A wire network of four cells at flux 1/6 per square

· 1 1 2 3
4 4 4 · ·
4 4 · · ·

Equal digits mark the unit squares of one cell, and thin wires follow the cells' outlines. With f = 1/6 flux quanta per square, bound the lowest eigenvalue λ of (−i d/ds − a)², where a is the vector potential along a wire and junctions are Kirchhoff. In a superconductor, λ sets the Little–Parks shift of Tc.

Bounds are rounded outwards (lower ones down, upper ones up). Percentages come from the printed bounds.

From the picture's lower left corner, the junctions are at A(3, 3), B(4, 3), C(1, 2), D(3, 2), E(4, 2). A ring of length P whose flux is δ from an integer costs at least (2πδ/P)². Share out each wire's kinetic energy among rings:

cells enclosed | wires | P | flux | level | share | share×level ≥
1 | AC AD CD | 6 | 1/3 | π²/81 | 1/4 | 0.0304
2 | AB AD BE DE | 4 | 1/6 | π²/144 | 1/4 | 0.0171
3 | BE BE′ | 4 | 1/6 | π²/144 | 1/4 | 0.0171
4 | CD CD′ | 10 | 5/6 | π²/900 | 1/4 | 0.0027
1, 2, 3, 4 | AB AC BE′ CD′ DE | 16 | 3/2 | π²/256 | 3/4 | 0.0289

No wire's shares may exceed 1 in all, and each wire collects share×level from every ring through it. The phase θ is for later.

wire | cells beside it | ℓ | θ = 2πf∫x dy | share used | cost per probability
AB | 2 | 1 | 0 | 1 | 0.0171 + 0.0289 = 0.0460
AC | 1 | 3 | −π/3 | 1 | 0.0304 + 0.0289 = 0.0593
AD | 1, 2 | 1 | −π | 1/2 | 0.0304 + 0.0171 = 0.0475
BE | 2, 3 | 1 | −4π/3 | 1/2 | 0.0171 + 0.0171 = 0.0342
BE′ | 3 | 3 | −5π/3 | 1 | 0.0171 + 0.0289 = 0.0460
CD | 1, 4 | 2 | 0 | 1/2 | 0.0304 + 0.0027 = 0.0331
CD′ | 4 | 8 | 5π/3 | 1 | 0.0027 + 0.0289 = 0.0316
DE | 2 | 1 | 0 | 1 | 0.0171 + 0.0289 = 0.0460

The cheapest wire bounds the whole, so λ ≥ 0.0316, set by CD′. From above, London's trial state has constant modulus. If its phase winds (0, 0, 0, 1) times around the cells, its loop currents 2πj obey Kirchhoff's equations, with lengths as resistances and winding − flux as the source:

6j₁ − j₂ − 2j₄ = −1/3
−j₁ + 4j₂ − j₃ = −1/6
−j₂ + 4j₃ = −1/6
−2j₁ + 10j₄ = 1 − 5/6

Thus j = (−20, −22, −18, 1)/300, and Σj×(right side) = 9/200. Times 4π², over the total length 20, this gives λ ≤ 0.08883. The windings (1, 0, 0, 1) give the next-lowest value, 0.1958.

Solving on each wire gives an exact count. The levels below k² number Σ⌊kℓ/π⌋ plus the negative pivots of the Hermitian matrix with diagonal Σ cot kℓ and off-diagonals −Σexp(iθ)/sin kℓ.

Here every kℓ is below π, so only the pivots count.

k | pivots, A to E | count
0.2524 | 8.81, 6.99, 2.08, 3.10, 0.0076 | 0
0.2525 | 8.81, 6.99, 2.08, 3.09, −0.0038 | 1

The count gives 0.063705 ≤ λ ≤ 0.063757. The rings reach 50% of that upper bound, and London's exceeds it by 39%.

The three methods at this and other fields:

flux f | rings' bound, best shares | λ | London's bound | windings
1/20 | 0.0131 | 0.0251 to 0.0252 | 0.0260 | (0, 0, 0, 0)
1/10 | 0.0364 | 0.0658 to 0.0659 | 0.0691 | (0, 0, 0, 1)
1/6 | 0.0322 | 0.063705 to 0.063757 | 0.0889 | (0, 0, 0, 1)
1/5 | 0.0335 | 0.0725 to 0.0726 | 0.134 | (0, 0, 0, 1)
3/10 | 0.0747 | 0.101 to 0.102 | 0.183 | (1, 0, 0, 1)
2/5 | 0.0175 | 0.0603 to 0.0604 | 0.213 | (1, 0, 0, 2)
1/2 | 0.0869 | 0.105 to 0.106 | 0.247 | (1, 0, 1, 3)